Cutting an octagonal antiprism into fragments: lower bounds in the Hubbard model

The 16 sites have one orbital each, and the 32 bonds are 1–2–…–16, 1–3, 1–15, 1–16, 2–4, 2–16, 3–5, 4–6, 5–7, 6–8, 7–9, 8–10, 9–11, 10–12, 11–13, 12–14, 13–15 and 14–16. The Hamiltonian is H = −t Σ hᵢⱼ + U Σ nᵢ↑nᵢ↓, where hᵢⱼ = Σσ (c†ᵢσ cⱼσ + h.c.) hops along a bond. Here t = 1 and U = 4, so energies are in units of t.

We bound E₀, the lowest energy of this finite lattice model with 14 electrons, using interacting pieces of at most five sites.

Bounds are rounded outwards (lower ones down, upper ones up), unless marked “about”. Gaps and percentages come from the printed numbers.

From above, the best determinant found, with Sᶻ = 1, gives −14.594 and a matrix-product state of bond dimension 200 gives E₀ ≤ −16.528, with a hopping energy of −22.8. For a lower bound, put xᵢ = nᵢ − 1 and qᵢ = xᵢ²/2. Since Σxᵢ = −2, the on-site terms equal 4Σqᵢ − 4, and any multiple μ(Σxᵢ + 2) can be subtracted. If H is cut into pieces, E₀ is at least the sum of their lowest eigenvalues, each taken over all electron numbers N and spins S (Anderson's bound).

Start with the connected triples. Each term is shared equally among those of the 64 pieces that contain it. Here μ = −1.2, which leaves a constant of −1.6. Like pieces share a row.

piece | how many | N, S | energy ≥
−0.25(h₁₂ + h₂₃) − 0.2h₁₃ + (1/3)(q₁ + q₂ + q₃) + 0.1(x₁ + x₂ + x₃) | 16 | 2, 0 | −0.773
−0.25h₁₂ − 0.2h₂₄ + (1/3)(q₁ + q₂ + q₄) + 0.1(x₁ + x₂ + x₄) | 32 | 2, 0 | −0.473
−0.2(h₁₃ + h₃₅) + (1/3)(q₁ + q₃ + q₅) + 0.1(x₁ + x₃ + x₅) | 16 | 2, 0 | −0.403

So E₀ ≥ −1.6 − 16×0.773 − 32×0.473 − 16×0.403 = −35.552. The pieces' ground states disagree: ⟨h₁₂⟩ is 1.33 in {1, 2, 3} but 1.45 in {1, 2, 15} (the symmetry-averaged trial state has 0.59), and ⟨q₁⟩ is 0.212 in {1, 3, 15} but 0.281 in {1, 14, 15} (the trial state has 0.160). Moving a little of a term to the piece where it contributes the higher energy raises the sum.

The next table tunes the shares, then adds a free-electron piece that spans the whole graph (its minimum is −Σ|one-electron levels|), and then lets overlapping pieces trade terms Sᵢ·Sⱼ, xᵢxⱼ and longer hops that cancel in the sum. Each entry has its own tuned μ.

pieces | how many | sites in each | equal | tuned | free piece | trades | gap/hopping energy | seconds
bonds | 32 | 2 | −45.48 | −45.48 | −24.73 | −24.73 | 36% | 0.1
stars (a site and its neighbours) | 16 | 5 | −21.33 | −20.24 | −20.16 | −19.88 | 15% | 0.4
connected triples | 64 | 3 | −35.16 | −28.55 | −23.48 | −23.17 | 29% | 0.6
triangles | 16 | 3 | −30.96 | −30.46 | −23.88 | −23.88 | 32% | 0.2
connected sets of four | 128 | 4 | −32.30 | −23.02 | −22.12 | −21.55 | 22% | 2.9
fused triangles (joined in pairs where they share a bond) | 16 | 4 | −24.60 | −23.59 | −22.15 | −22.04 | 24% | 0.2

For the stars, the three steps remove 23%, 2% and 6% of the equal shares' gap. Without the free piece, the tuned bonds, connected triples and triangles do worse than simply dropping U, which gives about −25.84.

Here is a whole certificate on the stars, with the shares from the column “trades” rounded. Here μ = −0.26, which leaves a constant of −3.48. Copies are images under the symmetries of H. A piece's slack is its mean in the symmetry-averaged trial state less its bound.

piece | copies | N, S | energy ≥ | slack
−0.17(h₁₂ + h₄₅) − 0.28(h₁₃ + h₂₃ + h₃₄ + h₃₅) − 0.07(h₁₄ + h₂₅) − 0.04h₁₅ − 0.3h₂₄ + 0.32(q₁ + q₅) + 0.63(q₂ + q₄) + 2.1q₃ + 0.01(x₁ + x₅) − 0.04(x₂ + x₄) + 0.19x₃ − 0.08(x₁x₂ + x₄x₅) + 0.13(x₁x₃ + x₃x₅) + 0.08(x₂x₃ + x₃x₄) − 0.26x₂x₄ + 0.01(S₁·S₂ + S₄·S₅) + 0.02(S₁·S₃ + S₃·S₅) − 0.01(S₂·S₃ + S₃·S₄) − 0.04S₂·S₄ | 16 | 5, 1/2 | −0.775 | 0.182
−0.1(h₁₂ + h₁,₁₆ + h₂₃ + h₃₄ + h₄₅ + h₅₆ + h₆₇ + h₇₈ + h₈₉ + h₉,₁₀ + h₁₀,₁₁ + h₁₁,₁₂ + h₁₂,₁₃ + h₁₃,₁₄ + h₁₄,₁₅ + h₁₅,₁₆) − 0.14(h₁₃ + h₁,₁₅ + h₂₄ + h₂,₁₆ + h₃₅ + h₄₆ + h₅₇ + h₆₈ + h₇₉ + h₈,₁₀ + h₉,₁₁ + h₁₀,₁₂ + h₁₁,₁₃ + h₁₂,₁₄ + h₁₃,₁₅ + h₁₄,₁₆) + 0.14(h₁₄ + h₁,₁₄ + h₂₅ + h₂,₁₅ + h₃₆ + h₃,₁₆ + h₄₇ + h₅₈ + h₆₉ + h₇,₁₀ + h₈,₁₁ + h₉,₁₂ + h₁₀,₁₃ + h₁₁,₁₄ + h₁₂,₁₅ + h₁₃,₁₆) + 0.04(h₁₅ + h₁,₁₃ + h₂₆ + h₂,₁₄ + h₃₇ + h₃,₁₅ + h₄₈ + h₄,₁₆ + h₅₉ + h₆,₁₀ + h₇,₁₁ + h₈,₁₂ + h₉,₁₃ + h₁₀,₁₄ + h₁₁,₁₅ + h₁₂,₁₆) + 0.13(x₁ + x₂ + x₃ + x₄ + x₅ + x₆ + x₇ + x₈ + x₉ + x₁₀ + x₁₁ + x₁₂ + x₁₃ + x₁₄ + x₁₅ + x₁₆) | 1 | free | −4.150 | 0.592

So E₀ ≥ −3.48 − 16×0.775 − 4.150 = −20.030. The slacks of all copies add up to 3.504, which is this certificate's gap up to rounding, and 83% of that lies in the piece on {1, 2, 3, 4, 5} and its images. The best entry in the table of all the cuts gives −19.88 ≤ E₀ ≤ −16.528.